7 repelling beads joined by 10 springs

Classical beads a to g move in three dimensions. Each of the springs ab, ae, ag, bc, bg, cd, cg, de, df, fg has the energy r²/2, and each of the 21 pairs of beads adds 1/r², r being their distance. Springs can cross. Enclose the lowest energy E₀.

Bounds are rounded outwards (lower ones down, upper ones up), the best c down, and energies in other dimensions up. Gaps come from the printed bounds.

For any w > 0, 1/r² ≥ m(w) − wr²/2 with m = √(2w), and equality at w = 2/r⁴. Giving each pair a weight w leaves Σ m(w) plus a quadratic form in the positions, with the matrix Ω = L − L(w), where L is the springs' graph Laplacian and L(w) that of the weights. So Ω ⪰ 0 proves E₀ ≥ Σ m(w).

Equal weights. The degrees are 3, 3, 3, 3, 2, 2, 4, and det(λ − L) = λ(λ² − 6λ + 7)²(λ² − 8λ + 14). Its lowest nonzero root, 1.5858, must cover the eigenvalue 7w of L(w), so w = 0.2265 (rounded down) and E₀ ≥ 14.13.

Paths. There are 10, 11 pairs at graph distances D = 1, 2. Try w = c/D⁴. By Cauchy–Schwarz a pair's r² is at most D times the sum of r² along a shortest path, so it loads each spring there by c/D³, shared equally among such paths. The loads, divided by c, are
ae cd de fg: 1 + 3/8 = 1.375
ag: 1 + (5/2)/8 = 1.3125
df: 1 + 2/8 = 1.25
ab bc cg: 1 + (3/2)/8 = 1.1875
bg: 1 + 1/8 = 1.125
Loads up to 1 keep Ω ⪰ 0, so c ≈ 0.7273. The unrounded c gives m ≈ 1.2060, 0.3015 and E₀ ≥ 15.37. Testing Ω directly allows c = 0.8241, for 16.36.

Free weights. E is convex in the Gram matrix of the beads, so its minimum in 6 dimensions is easy to find, and its unrounded distances give the best w, here rounded down.
pairs | D | r | w | m
ab | 1 | 1.267 | 0.776 | 1.2458
ae | 1 | 1.346 | 0.608 | 1.1027
ag | 1 | 1.319 | 0.66 | 1.1489
bc | 1 | 1.273 | 0.761 | 1.2337
bg | 1 | 1.203 | 0.955 | 1.3820
cd | 1 | 1.370 | 0.568 | 1.0658
cg | 1 | 1.261 | 0.789 | 1.2562
de | 1 | 1.353 | 0.597 | 1.0927
df | 1 | 1.313 | 0.672 | 1.1593
fg | 1 | 1.348 | 0.606 | 1.1009
ac | 2 | 1.847 | 0.171 | 0.5848
ad | 2 | 1.973 | 0.131 | 0.5119
af | 2 | 2.245 | 0.0787 | 0.3967
bd | 2 | 2.257 | 0.0771 | 0.3927
be | 2 | 2.267 | 0.0757 | 0.3891
bf | 2 | 2.448 | 0.0556 | 0.3335
ce | 2 | 2.091 | 0.104 | 0.4561
cf | 2 | 1.795 | 0.192 | 0.6197
dg | 2 | 1.710 | 0.233 | 0.6826
ef | 2 | 2.185 | 0.0877 | 0.4188
eg | 2 | 2.044 | 0.114 | 0.4775
Ω has the diagonal 0.575, 0.3, 0.415, 0.722, 0.414, 0.308, 0.643, and exact elimination finds only the positive pivots 0.575, 0.212, 0.224, 0.01, 0.002, 0.004. So E₀ ≥ 17.051. Weights of 14 digits (<0.01 s) give 17.063602, and with the best of 150 descents in 3D,
17.063602 ≤ E₀ ≤ 17.063603.

Relative to the upper bound, the gap is 17% with equal weights, 9.9% with paths, 4.1% with the best c and under 0.0001% with free weights. The relaxed optimum spans 3 dimensions (numerically), with Σx² = 4.33, 3.39, 1.57 along its principal axes. The best energies found in 1D (27.1664) and in 2D (18.1019) obey the same bound.